Choosing moments to bound the energy of the cyclononatetraenyl anion in the Hubbard model

The neutral parent is C₉H₉, with the SMILES [CH]1C=CC=CC=CC=C1. Its nine carbons, numbered in that order, have one π orbital each, and the nine bonds are 1–2–…–9 and 1–9. The Hamiltonian is H = −t Σ hᵢⱼ + U Σ nᵢ↑nᵢ↓, where hᵢⱼ = Σσ (c†ᵢσ cⱼσ + h.c.) hops along a bond. Here t = 1 and U = 1, so energies are in units of t.

E₀ is the lowest energy of this finite lattice model with 10 π electrons. Which of 10 families of constraints raise a lower bound on it most cheaply?

Bounds are rounded outwards (lower ones down, upper ones up), and in the table of candidates, shares between 1.5% and 2% are rounded down. Unless stated otherwise, gaps and percentages come from the printed numbers.

The Hückel levels are −2, −1.532 (twice), −0.347 (twice), 1 (twice) and 1.879 (twice), so 10 free electrons close a shell below a gap of 1.347, at a total of −11.52. With the interaction, the best determinant found gives E₀ ≤ −8.7397, and a Lanczos vector of spin 0 over 15,876 determinants gives E₀ ≤ −8.8830. Their difference, 0.1433, serves as the correlation energy.

A ground state makes the matrix ⟨A†B⟩ positive semidefinite for A, B in any list of operators, and has ⟨A†(Σnᵢ − 10)⟩ = 0, so the least ⟨H⟩ under these conditions is a lower bound. The first list has 1, cᵢσ, nᵢ, nᵢ↑nᵢ↓, cᵢ↑cᵢ↓, the spins Sᵢ and their adjoints. Averaging over spin rotations and the 18 permutations of the atoms that preserve H leaves 26 unknown moments, and the bound is −10.5176. No state has the optimal moments found. They make atom 1 empty, single and double with probabilities p₀ = 0.000, p₁ = 0.889 and p₂ = 0.111, for which Cauchy–Schwarz limits √(⟨h₁₂⟩² + ⟨h₁₉⟩²) to √(8p₁)(√p₀ + √p₂) = 0.89, yet they have √(1.280² + 1.280²) = 1.81.

At atom 1 the equations of motion are
  [c₁↑, H] = −c₂↑ − c₉↑ + n₁↓c₁↑,
  [n₁↓c₁↑, H] = n₁↓c₁↑ − (n₁↓c₂↑ − S⁻₁c₂↓ + c†₂↓c₁↑c₁↓) − (n₁↓c₉↑ − S⁻₁c₉↓ + c†₉↓c₁↑c₁↓).
They suggest some of these 10 candidates, each taken together with adjoints, spin-rotated images and i ↔ j:
- Hubbard operators: nᵢ↓cᵢ↑ on the 9 atoms
- bond hops: c†ᵢσ cⱼσ′ on the 9 bonds
- bond pairs: cᵢσ cⱼσ′ on the 9 bonds
- spin-dressed electrons: Sᶻᵢcⱼ↑ + S⁻ᵢcⱼ↓ on the 9 bonds
- charge-dressed electrons: nᵢcⱼ↑ on the 9 bonds
- assisted hops: Σσ (nᵢ,−σ − ½)c†ᵢσ cⱼσ on the 9 bonds
- spin-dressed Hubbard operators: Sᶻᵢ(nⱼ↓ − ½)cⱼ↑ + S⁻ᵢ(nⱼ↑ − ½)cⱼ↓ on the 9 bonds
- distant spin dressings: Sᶻᵢcₖ↑ + S⁻ᵢcₖ↓ on the 9 pairs i, k two bonds apart
- distant hops: c†ᵢσ cₖσ′ on the 9 pairs i, k two bonds apart
- two-site density matrices: ρ ⪰ 0 on the 9 bonds

Each round tries every candidate left. The table gives the share of the remaining gap that it closes, and in brackets the moments that it adds. Of those that close at least 2% and a third of the round's largest share, the best per added moment is kept. A row ends when its family is kept. Nothing tried in round 5 reaches 2%, so we stop there. Figures for sets whose bounds aren't printed use unrounded values.

candidate | round 1 | round 2 | round 3 | round 4 | round 5
Hubbard operators | 94% (8)
bond hops | 82% (28) | 0% (27) | 0% (25) | 3% (23) | 1% (23)
bond pairs | 28% (13) | 0% (12) | 0% (11) | 0% (11) | 0% (11)
spin-dressed electrons | 0% (21) | 47% (26)
charge-dressed electrons | 41% (21) | 20% (26) | 18% (38) | 17% (49) | 1.6% (62)
assisted hops | 32% (42) | 0% (39) | 0% (39) | 1% (39) | 1% (37)
spin-dressed Hubbard operators | 0% (23) | 9% (26) | 18% (36) | 48% (49)
distant spin dressings | 0% (21) | 40% (26) | 36% (39)
distant hops | 0% (28) | 0% (27) | 0% (24) | 0% (22) | 0% (22)
two-site density matrices | 29% (2) | 0% (0) | 0% (0) | 1% (0) | 1% (0)

round | added | moments | largest block | seconds for the kept set | E₀ ≥ | gap/correlation energy
1 | Hubbard operators | 34 | 10 | 0.02 | −8.9862 | 72%
2 | spin-dressed electrons | 60 | 19 | 0.04 | −8.9376 | 38%
3 | distant spin dressings | 99 | 28 | 0.05 | −8.9178 | 24%
4 | spin-dressed Hubbard operators | 148 | 37 | 0.09 | −8.9012 | 13%

The spin-dressed electrons work together with the Hubbard operators: they raise the bound by under 0.001 in round 1, but by 0.0486 in round 2. Once the Hubbard operators are in, the gain from bond hops falls from 1.347 to under 0.001. Leaving one family out of the final set multiplies its gap by 86 (Hubbard operators), 2.2 (spin-dressed electrons), 2.5 (distant spin dressings) and 1.91 (spin-dressed Hubbard operators).

Here are some uncertified moments of the optima found, beside the symmetry-averaged trial state's. Spin correlations are left out where the energy needn't fix them yet.

moment | round 1 | round 2 | round 4 | trial state
⟨n₁↑n₁↓⟩ | 0.256 | 0.266 | 0.273 | 0.277
⟨h₁₂⟩ | 1.254 | 1.259 | 1.262 | 1.264
⟨S₁·S₂⟩ | – | −0.190 | −0.188 | −0.182

The mean occupations per one-electron orbital, each rounded on its own, are:

level | round 1 | round 2 | round 4 | trial state
−2.000 | 2.000 | 1.992 | 1.990 | 1.991
−1.532 | 1.992 | 1.990 | 1.991 | 1.989
−0.347 | 1.937 | 1.963 | 1.975 | 1.986
1.000 | 0.059 | 0.043 | 0.027 | 0.018
1.879 | 0.012 | 0.007 | 0.011 | 0.012

With the multipliers checked in interval arithmetic, the families kept give −8.9012 ≤ E₀ ≤ −8.8830. For other values of U, here is the bracket with the first list and Hubbard operators, and the share of it that one more family closes.

U | 2 | 4 | 8 | 16
E₀ ≤ | −6.527 | −2.576 | 3.345 | 12.611
E₀ ≥ | −6.877 | −3.451 | 1.969 | 11.045
bond hops | 0% | <0.1% | 0% | 0%
bond pairs | 0% | 0% | 0% | 0%
spin-dressed electrons | 50% | 49% | 48% | 49%
charge-dressed electrons | 18% | 14% | 20% | 36%
assisted hops | 0% | 0% | 19% | 54%
spin-dressed Hubbard operators | 6% | 5% | 13% | 24%
distant spin dressings | 40% | 36% | 29% | 23%
distant hops | 0% | 0% | 0% | 0%
two-site density matrices | 0% | 7% | 32% | 60%